Quantum Max Cut on a tetrahedron with a site inserted in each edge

On 10 qubits, hᵢⱼ = (1 − SWAPᵢⱼ)/2 projects on a singlet. Bound the top eigenvalue λ of Σ hᵢⱼ over the 12 edges 1–5, 1–6, 1–7, 2–5, 2–8, 2–9, 3–6, 3–8, 3–10, 4–7, 4–9, 4–10.

Bounds are rounded outwards (lower ones down, upper ones up). Percentages come from the printed bounds, and the share of λ that the matching achieves is rounded down.

Any state's score bounds λ from below. A maximum cut, {1,2,3,4} | {5…10}, takes every edge, and scores 12/2 as a product state. Singlets on the matching 1–7, 2–9, 3–8, 4–10 leave 1/4 on the other edges, and score 4 + 8/4 = 6.

From above, a star of d edges has Σh ≤ (d+1)/2, so the positive parts of 2⟨h⟩ − 1 form a fractional matching. Its dual, yᵢ + yⱼ ≥ 1 with y = 1 on {1,2,3,4} (0 elsewhere), gives λ ≤ (12 + 4)/2 = 8.

Squares of Hermitian operators are nonnegative, and expand by h² = h and {hᵢⱼ, hᵢₖ} = (hᵢⱼ + hᵢₖ − hⱼₖ)/2. Images are under the 24 symmetries generated by (3 4)(6 7)(8 9), (2 3)(5 6)(9 10) and (1 2)(6 8)(7 9).
  (2 − (h₁,₅ + h₁,₆ + h₁,₇))² = 4 − 2(h₁,₅ + h₁,₆ + h₁,₇) − 0.5(h₅,₆ + h₅,₇ + h₆,₇), weight 1, 4 images
The weighted sum is ≥ 0, with constant 4×4 = 16. Dropping non-edges, each coefficient of −h should reach 2:
  12 edges like 1–5: 2
So λ ≤ 16/2 = 8.

Diagonalization certifies 7.7258 ≤ λ ≤ 7.7259. Measured from the lower end, the stars are 3.5% off and these squares 3.5%. At level k of a hierarchy, a semidefinite program finds the best sum of squares of degree-k polynomials in Paulis or swaps:
  Pauli level 1 (5 moments): λ ≤ 12.0001, 55% off
  swap level 1 (42 moments): λ ≤ 7.8391, 1.5% off
  Pauli level 2 (42 moments): λ ≤ 7.7674, 0.54% off
  swap level 1 plus products of two edges (97 moments, 0.1 s): λ ≤ 7.7280, 0.028% off

Uncertified ⟨h⟩ at swap level 1 (in brackets, the top eigenstate), for one edge of each symmetry class: 0.65 (0.64) on 1–5.

Total spin 5 scores 0. For each lower total spin S, the top eigenvalue, and its bound from swap level 1 with ⟨hS²⟩ = S(S+1)⟨h⟩ imposed:
  S = 4, irrep [9,1], dimension 10 − 1 = 9: 2.5; bound 2.534
  S = 3, irrep [8,2], dimension 45 − 10 = 35: x/2 ≈ 4.732, where x² − 12x + 24 = 0; bound 4.968
  S = 2, irrep [7,3], dimension 120 − 45 = 75: 6.590; bound 6.779
  S = 1, irrep [6,4], dimension 210 − 120 = 90: 7.726; bound 7.830
  S = 0, irrep [5,5], dimension 252 − 210 = 42: 6.883; bound 7.297
Only S = 1 has a bound reaching λ.

By the printed squares alone, the matching achieves 6/8 ≥ 75.0% of λ.